A moment hierarchy for spins 7/2 on a triakis octahedron

All 14 sites have spin s = 7/2. H = Σ J Sᵢ·Sⱼ over 36 bonds:
J = 1 on the path 1–2–…–13, 1–4, 1–12, 2–4, 2–6, 2–7, 2–8, 2–12, 2–14, 3–6, 4–6, 4–10, 4–12, 4–13, 5–10, 6–8, 6–9, 6–10, 8–10, 8–11, 8–12, 8–14, 10–12, 10–13, 12–14
It has 4.4×10¹² states and 48 site symmetries. Enclose its ground-state energy E₀.

Bounds are rounded outwards (lower ones down, upper ones up). Gaps and percentages come from the printed bounds.

Luttinger–Tisza. The matrix J has det(x − J) = x⁴(x + 2)⁶(x − 2)³(x − 6). Its lowest eigenvalue is −2 (6-fold), so J + μ ⪰ 0 for μ = 2. Then H + ½Σ μSᵢ² is a sum of squares, and E₀ ≥ −½Σ μ s(s+1) = −½(14×2×15.75) ≥ −220.50. With s² instead, unentangled states have ⟨H⟩ ≥ −171.50.

Or split H into solvable pieces and their symmetry images, and add up the minima. S(A) sums the spins on the sites A:
  0.25 S(1,2,4)² ≥ 0.25×(1/2)×(3/2) = 0.1875 [24 images]
Pairs in several pieces get their full J: 2×0.5 = 1 on 1–2, 2–4 (and pairs equivalent by symmetry). Subtract the squares' s(s+1) terms, 18×15.75 = 283.5. So E₀ ≥ 24×0.1875 − 283.5 = −279.

From above, couple spins of sizes a and b to c (a ⊗ b → c), step by step. In a coupled state Sᵢ acts as gᵢS(A) (projection theorem), with g = 1 at first. Joining A to B adds the energy K times the product S(A)·S(B), where K = Σ J gᵢgⱼ over the bonds between them:
  Align S(1,3,5,13) to 14: g = 1/4.
  Align S(2,10) to 7: g = 1/2.
  Align S(6,12) to 7: g = 1/2.
  Align S(7,9,11,14) to 14: g = 1/4.
  S(7,9,11,14) with S₈, 14 ⊗ 7/2 → 21/2: product (120.75 − 210 − 15.75)/2 = −52.5, K = 4×1×(1/4) = 1, energy −52.5; g scales by (210 − 52.5)/120.75 = 30/23 and −7/23.
  S(2,10) with S(6,12), 7 ⊗ 7 → 7: product (56 − 56 − 56)/2 = −28, K = 4×1×(1/2)×(1/2) = 1, energy −28; g scales by 1/2 and 1/2.
  S(1,3,5,13) with S₄, 14 ⊗ 7/2 → 21/2: product (120.75 − 210 − 15.75)/2 = −52.5, K = 4×1×(1/4) = 1, energy −52.5; g scales by (210 − 52.5)/120.75 = 30/23 and −7/23.
  S(1,3,4,5,13) with S(7,8,9,11,14), 21/2 ⊗ 21/2 → 21: product (462 − 120.75 − 120.75)/2 = 110.25, K = 0, energy 0; g scales by 1/2 and 1/2.
  S(1,3,4,5,7,8,9,11,13,14) with S(2,6,10,12), 21 ⊗ 7 → 14: product (210 − 462 − 56)/2 = −154, K = 16×1×(15/92)×(1/4) + 8×1×(−7/46)×(1/4) = 8/23, energy −1232/23.
So E₀ ≤ −2×52.5 − 28 − 1232/23 = −4291/23, with S = 14.

Matrix-product states of spin 13 keeping 10, 30, 100 and 300 multiplets (83 s) certify E₀ ≤ −185.05, −190.00, −192.36 and −193.19. From below, minimize ⟨H⟩ over moments that obey ⟨O†O⟩ ≥ 0 for O in a growing span of operators, and two commutator conditions that any ground state meets. Quadratics are Sᵢ·Sⱼ, Sᵢ×Sⱼ and the symmetric traceless tensors SᵢᵃSⱼᵇ (also with i = j). Gaps are relative to the best trial energy, −193.19:
  the identity and the 14 spins, which is Luttinger–Tisza with the best μ (7 moments, <0.1 s): E₀ ≥ −220.50, gap 14%
  + quadratics on the 36 bonds (69 moments, 0.1 s): E₀ ≥ −200.16, gap 3.6%
  + quadratics on 87 pairs within distance 2 (145 moments, 0.2 s): E₀ ≥ −198.78, gap 2.9%
  + quadratics on all 91 pairs (145 moments, 0.2 s): E₀ ≥ −198.54, gap 2.8%
  + ⟨[H, Sᵢ·Sⱼ×Sₖ]⟩ = 0 (145 moments, 0.1 s): E₀ ≥ −198.26, gap 2.6%
  + ⟨[O†, [H, O]]⟩ ≥ 0 (145 moments, 0.7 s): E₀ ≥ −197.74, gap 2.4%
  + Sᵢ(Sⱼ·Sₖ) and Sᵢ·Sⱼ×Sₖ on connected sites (1394 moments, 7 s): E₀ ≥ −195.43, gap 1.2%
So −13.960 ≤ E₀/14 ≤ −13.799. Entanglement gains at least −171.5 + 193.19 = 21.69, and the enclosure's width, 2.24, is 10% of that.

The quadratics gain 21.96 in reaching −198.54. That bound falls to −203.02 (20% of the gain lost) without Sᵢ·Sⱼ, falls to −220.25 (99% of the gain lost) without Sᵢ×Sⱼ and barely changes without the tensors.

Uncertified mean ⟨Sᵢ·Sⱼ⟩ in the last relaxation (trial state in brackets):
  distance 1: −9.27 (−8.96) on 24 pairs like 1–2, 2.24 (1.81) on 12 pairs like 2–4
  distance 2: 9.42 (11.12) on 12 pairs like 1–3, 6.62 (10.06) on 12 pairs like 1–5, −2.67 (−5.85) on 24 pairs like 1–6, 1.64 (8.01) on 3 pairs like 2–10
  distance 3: 3.84 (9.04) on 4 pairs like 1–9
The pieces' gap of 44% arises as the trial state's unrounded correlations give 0.25 S(1,2,4)² ≈ 3.8 against 0.1875.

With ⟨H⟩ at most the trial energy, quadratics and commutators certify that in any ground state ⟨Sᵢ·Sⱼ⟩, averaged over the 12 pairs like 2–4, is in [−1.06, 5.33], which leaves its sign open. Likewise 14.7 ≤ S(S+1) ≤ 248, so the total spin is between 4 and 15.